Weighted clusters for the spin-1 Heisenberg model on a six-coordinated hexagonal net, J = (0.4, 1, 0.8)

Spins 1 sit on an infinite six-coordinated hexagonal net. Its 3D cell has six sites (A1 to A6), and A1(0,0,1) is A1 shifted by (0,0,1) cells. Each cell's 18 bonds form three symmetry classes:
class 1, J₁ = 0.4: A1–A1(0,0,1), A2–A2(0,0,1), A3–A3(0,0,1), A4–A4(0,0,1), A5–A5(0,0,1), A6–A6(0,0,1) (making chains)
class 2, J₂ = 1: A1–A3, A1–A3(0,0,1), A2–A5, A2–A5(0,0,−1), A4–A6(1,0,0), A4–A6(1,0,−1) (making chains)
class 3, J₃ = 0.8: A1–A2, A1–A4(0,0,1), A2–A4, A3–A5(0,−1,−1), A3–A6(0,−1,0), A5–A6 (making chains)
H = Σ J Sᵢ·Sⱼ counts each bond once, with ħ = 1. Bound the ground-state energy per site, e.

Bounds are rounded outwards (lower ones down, upper ones up). Unless stated otherwise, gaps and percentages come from the printed numbers.

Let c₁, c₂, c₃ be the means of ⟨S·S⟩ over each class. Then e = 0.4 c₁ + c₂ + 0.8 c₃. Adding angular momenta shows 2c₂ + 2c₃ ≥ −5 on a four-arm star (A1, A2, A3, A3(0,0,1), A4(0,0,1)), 2c₁ + 2c₂ + 2c₃ ≥ −7 on a six-arm star (A1, A2, A3, A1(0,0,1), A1(0,0,−1), A3(0,0,1), A4(0,0,1)) and c₁ + 2c₂ ≥ −3 on a triangle (A1, A3, A3(0,0,1)). Multiplying by 0.25, 0.15 and 0.1 and summing gives e ≥ −2.6000.

Any state bounds e from above. These repeat a unit along the given cell vectors, perhaps with commuting or disjoint gates on top, so that interval arithmetic can evaluate them on the infinite lattice.
optimized unit | repeated by | e ≤
18 unentangled spins | (1,0,0) (0,1,0) (0,0,3) | −1.4517
18 spins with 54 commuting gates exp(−iθSᶻSᶻ), one a bond, in local axes | (1,0,0) (0,1,0) (0,0,3) | −1.6663
one 10-site and one 8-site cluster | (1,0,0) (0,1,0) (0,0,3) | −1.5793
one 10-site and one 8-site cluster joined by four 3-site and three 2-site gates | (1,0,0) (0,1,0) (0,0,3) | −1.6482

For Anderson's cluster bound, spread one cell's total couplings, 2.4 for c₁, 6 for c₂ and 4.8 for c₃, over the matching terms in a cluster, to make an operator W. Averaged over its symmetry copies, ⟨W⟩ = 6e in the ground state, so e ≥ λ/6 for its lowest eigenvalue λ. The weights can be tuned, and other terms added with weights that cancel over equivalent places, since neither changes that average. These are five of 38 clusters tried with tuned weights, each the best trade-off of bound and simplicity in its size range, except IV, picked as a weaker contrast:
I, a class-2 bond with four of its eight neighbours: A1, A3, A1(0,0,−1), A3(0,0,1), A2, A6(0,−1,0)
II, A1 with its six neighbours: A1, A3, A3(0,0,1), A1(0,0,1), A1(0,0,−1), A2, A4(0,0,1)
III, a class-2 bond with six of its eight neighbours: A1, A3, A1(0,0,−1), A3(0,0,1), A2, A6(0,−1,0), A4(0,0,1), A5(0,−1,−1)
IV, a square with four of its 13 neighbours: A1, A2, A2(0,0,1), A1(0,0,1), A5, A3(0,0,1), A5(0,0,−1), A3(0,0,2)
V, a class-2 bond with six of its eight neighbours and two further sites: A1, A3, A1(0,0,−1), A3(0,0,1), A2, A6(0,−1,0), A4(0,0,1), A5(0,−1,−1), A4, A5(0,−1,0)

The table has certified lower bounds on e, with the number of free weights in brackets. The gap is from a row's best bound to the best trial state's energy, relative to that energy's magnitude, 1.6663.
cluster | sites | bonds by class | equal weights | tuned weights | added pair terms | added four-site terms | gap | seconds
I | 6 | 2+3+2 | −2.3361 | −2.2023 (1) | −2.2023 (2) | none free | 32% | <0.1
II | 7 | 3+4+2 | −2.2872 | −1.9846 (2) | −1.8969 (6) | none free | 14% | 0.3
III | 8 | 2+3+4 | −2.1037 | −1.9596 (2) | −1.8884 (10) | −1.8817 (16) | 13% | 1
IV | 8 | 4+6+2 | −2.2973 | −2.1901 (3) | −2.1771 (8) | none free | 31% | 0.6
V | 10 | 4+3+8 | −2.2537 | −1.9232 (5) | −1.8855 (24) | not run | 13% | 26
On III, tuned weights close 33% of the gap from −2.1037, added pair terms 16% and added four-site terms 1.5%. The 7 sites of II beat the 8 of IV by 0.2802.

Number the sites of V from 1 to 10. Each row's terms share its weight evenly.
for | terms | equal weight | mean in a ground state of that W | tuned weight
c₁ | 1–3, 2–4 | 1.2 | −0.098 | 2.7
c₁ | 7–9, 8–10 | 1.2 | −1.373 | −0.3
c₂ | 1–2 | 2 | −0.192 | 3
c₂ | 1–4, 2–3 | 4 | −1.598 | 3
c₃ | 1–5, 2–6 | 1.2 | −1.008 | 2.2
c₃ | 1–7, 2–8 | 1.2 | −1.008 | 1.9
c₃ | 3–9, 4–10 | 1.2 | −0.763 | 0.2
c₃ | 5–9, 6–10 | 1.2 | −1.373 | 0.5
Equal weights let c₂ be −1.598 on 1–4 but −0.192 on the equivalent 1–2. Tuning gives these two terms the weights 1.5 and 3.0, and both means become −0.756 in a mixture of the tuned W's lowest states. For total Sᶻ = 0, 1, 2, 3, 4, W's lowest levels are −11.5395, −11.5395, −11.4485, −11.3392, −11.1872, and no other sector goes below the least of them. With these rounded weights, interval Cholesky factorization proves W ≥ −11.5395, so e ≥ −1.9233. The table's −1.9232 comes from a separate certificate, with the weights tuned to seven decimals.

That optimum still tells apart operators that the lattice makes equivalent. Added terms equalize the sets (a), (b) and (c) in turn, each the best of up to four tried, using five of the 19 further free weights.
set | added terms | mean just before its turn | weight
(a) | S·S on 1–9, 2–10 | 0.642 | −0.36
(a) | S·S on 3–5, 4–6 | 0.549 | −0.61
(a) | S·S on 5–7, 6–8 | 0.881 | 0.97
(b) | S·S on 1–8, 2–7 | 0.748 | −0.32
(b) | S·S on 3–6, 4–5 | 0.786 | 0.32
(c) | (S·S)² on 1–6, 2–5 | 1.168 | 0.25
(c) | (S·S)² on 1–10, 2–9 | 1.153 | −0.03
(c) | (S·S)² on 3–8, 4–7 | 1.133 | −0.22
The eight earlier weights are now 2.54, −0.14, 2.79, 3.21, 2.47, 2.35, 0.05, −0.07. With this rounding, W ≥ −11.3357, so e ≥ −1.8893, a gain of 0.034. With unrounded weights, the three steps bring 94%, 4% and 2% of the gain. The table's −1.8855 comes from a separate certificate, with all 24 free weights tuned to seven decimals.

The best lower bound is the table's entry for III with added four-site terms, whose certificate isn't printed. So −1.8817 ≤ e ≤ −1.6663, which is 0.2146 to 0.4300 below the unentangled state's −1.4517.
uncertified mean | optimum of cluster III | best trial state | difference × coefficient in e
c₁ | −0.5561 | −0.4844 | 0.0287
c₂ | −0.6858 | −0.6075 | 0.0783
c₃ | −1.2167 | −1.0815 | 0.1082
The last column adds up to 0.2152, which differs from cluster III's gap of 0.2154 owing to rounding.

Retuning cluster III, without added terms, at other values of J₃ gives these bounds, beside its uncertified means:
J₃ | e ≥ | c₁ | c₂ | c₃
0.2 | −1.3002 | −0.13 | −1.09 | −0.77
0.4 | −1.4870 | −0.17 | −1.00 | −1.06
0.6 | −1.7130 | −0.23 | −0.91 | −1.19
1 | −2.2187 | −0.31 | −0.78 | −1.32
1.2 | −2.4860 | −0.33 | −0.73 | −1.35
1.6 | −3.0364 | −0.35 | −0.66 | −1.40
Used as a trial state at another J₃, the original ground state has energy e + (c₃)(J₃ − 0.8), which can't be below that row's bound. Since e ≤ −1.6663, J₃ = 1.6 gives c₃ ≥ (−3.0364 + 1.6663)/0.8 ≥ −1.713 and J₃ = 0.2 gives c₃ ≤ (−1.3002 + 1.6663)/(−0.6) ≤ −0.610.